Six particles with a Gaussian well in one dimension: the lowest level of each permutation symmetry

Six particles of equal mass move in the one-dimensional continuum at zero total momentum, with H = Σpᵢ²/2m + Σv(rᵢⱼ) over 15 pairs and v(r) = −4 exp(−r²). Units are ħ = m = 1. Functions of their positions are sorted by Young diagrams, from the symmetric [6] to the antisymmetric [1,1,1,1,1,1]. Bound the bottom E of the spectrum for each diagram. Which orderings follow?

Bounds and ranges are rounded outwards (lower ends down, upper ends up). Gaps come from the printed numbers.

Pairs. At zero total momentum H is the sum over pairs of ap² + v with a = 2/6 (Hall–Post), so an even pair is above that operator's lowest even level, and an odd pair above its lowest odd one (0 if there is none). These are at least −2.972 and −1.208. On average, even pairs outnumber odd ones by the diagram's content, Σ(column − row).
Stars. H is also half the sum, over each choice of a central particle, of the others moving independently around it in ap² + v with a = 1/5 (Lévy-Leblond). They must fill its levels as if each column of the diagram were one kind of fermion. Let Fₙ be the sum of the lowest n, and F′ₙ the same for particles that must vanish at the centre, which see each odd level twice. A column of length n then contributes [(6 − n)Fₙ + nF′ₙ₋₁]/2. The lowest states are at or above −3.182, −1.713, −0.617, −0.025 and −0.001 (just under the continuum).
diagram | content | even, odd pairs | pairs: E ≥ | star sum | stars: E ≥
[6] | 15 | 15, 0 | −44.58 | 15 F₁ | −47.73
[5,1] | 9 | 12, 3 | −39.29 | 2 F₂ + F′₁ + 10 F₁ | −43.33
[4,2] | 5 | 10, 5 | −35.76 | 4 F₂ + 2 F′₁ + 5 F₁ | −38.92
[4,1,1] | 3 | 9, 6 | −34.00 | 1.5 F₃ + 1.5 F′₂ + 7.5 F₁ | −37.28
[3,3] | 3 | 9, 6 | −34.00 | 6 F₂ + 3 F′₁ | −34.51
[3,2,1] | 0 | 7.5, 7.5 | −31.35 | 1.5 F₃ + 1.5 F′₂ + 2 F₂ + F′₁ + 2.5 F₁ | −32.87
[3,1,1,1] | −3 | 6, 9 | −28.71 | F₄ + 2 F′₃ + 5 F₁ | −28.35
[2,2,2] | −3 | 6, 9 | −28.71 | 3 F₃ + 3 F′₂ | −26.82
[2,2,1,1] | −5 | 5, 10 | −26.94 | F₄ + 2 F′₃ + 2 F₂ + F′₁ | −23.95
[2,1,1,1,1] | −9 | 3, 12 | −23.42 | 0.5 F₅ + 2.5 F′₄ + 2.5 F₁ | −19.42
[1,1,1,1,1,1] | −15 | 0, 15 | −18.12 | 3 F′₅ | −10.44
Stars beat pairs for [3,1,1,1], [2,2,2], [2,2,1,1], [2,1,1,1,1] and [1,1,1,1,1,1].

Upper bounds come from one determinant for each column, a product that has exactly that symmetry because the columns fill nested sets of oscillator orbitals, the lowest being exp(−r²/2s). With Q quanta, their internal kinetic energy is (Q + 2.5)/2s, and their potential energy is a sum of Talmi integrals Iₖ, the means of v in the densities r²ᵏ exp(−r²/2s). As v is concave in r², any tangent α + λr² lies above it, and that solvable problem bounds E from the same side (envelope theory). The gap to the best lower bound is relative to the size of the lower bound.
diagram | Q | ⟨V⟩ | s | E ≤ | envelope: E ≤ | gap
[6] | 0 | 15I₀ | 0.182 | −44.50 | −43.32 | 0.18%
[5,1] | 1 | 12I₀ + 3I₁ | 0.198 | −39.06 | −37.02 | 0.59%
[4,2] | 2 | (39/4)I₀ + (9/2)I₁ + (3/4)I₂ | 0.213 | −33.90 | −30.94 | 5.2%
[4,1,1] | 3 | (69/8)I₀ + (45/8)I₁ − (9/8)I₂ + (15/8)I₃ | 0.24 | −29.61 | −25.11 | 13%
[3,3] | 3 | (33/4)I₀ + (9/2)I₁ + (9/4)I₂ | 0.231 | −29.05 | −25.11 | 15%
[3,2,1] | 4 | (111/16)I₀ + (111/16)I₁ − (27/16)I₂ + (45/16)I₃ | 0.259 | −25.04 | −19.52 | 20%
[3,1,1,1] | 6 | (43/8)I₀ + (595/64)I₁ − (141/16)I₂ + (485/32)I₃ − (175/16)I₄ + (315/64)I₅ | 0.333 | −18.29 | −9.15 | 35%
[2,2,2] | 6 | (321/64)I₀ + (129/16)I₁ − (81/32)I₂ + (45/16)I₃ + (105/64)I₄ | 0.324 | −17.50 | −9.15 | 35%
[2,2,1,1] | 7 | (135/32)I₀ + (651/64)I₁ − 9I₂ + (465/32)I₃ − (315/32)I₄ + (315/64)I₅ | 0.37 | −14.71 | −4.41 | 39%
[2,1,1,1,1] | 10 | a sum up to I₇ | 0.572 | −7.88 | – | 59%
[1,1,1,1,1,1] | 15 | a sum up to I₉ | 1.38 | −0.88 | – | 92%

What follows. The bounds order 41 of the 55 pairs of diagrams, through chains of these steps: [6] is below [5,1]; [5,1] is below [4,2], [4,1,1] and [3,3]; [4,2] is below [3,2,1], [3,1,1,1] and [2,2,2]; [4,1,1] and [3,3] are below [3,1,1,1], [2,2,2], [2,2,1,1] and [2,1,1,1,1]; [3,2,1] is below [2,2,1,1] and [2,1,1,1,1]; [3,1,1,1], [2,2,2] and [2,2,1,1] are below [1,1,1,1,1,1]. The step from [6] to [5,1] costs between 5.21 and 5.52.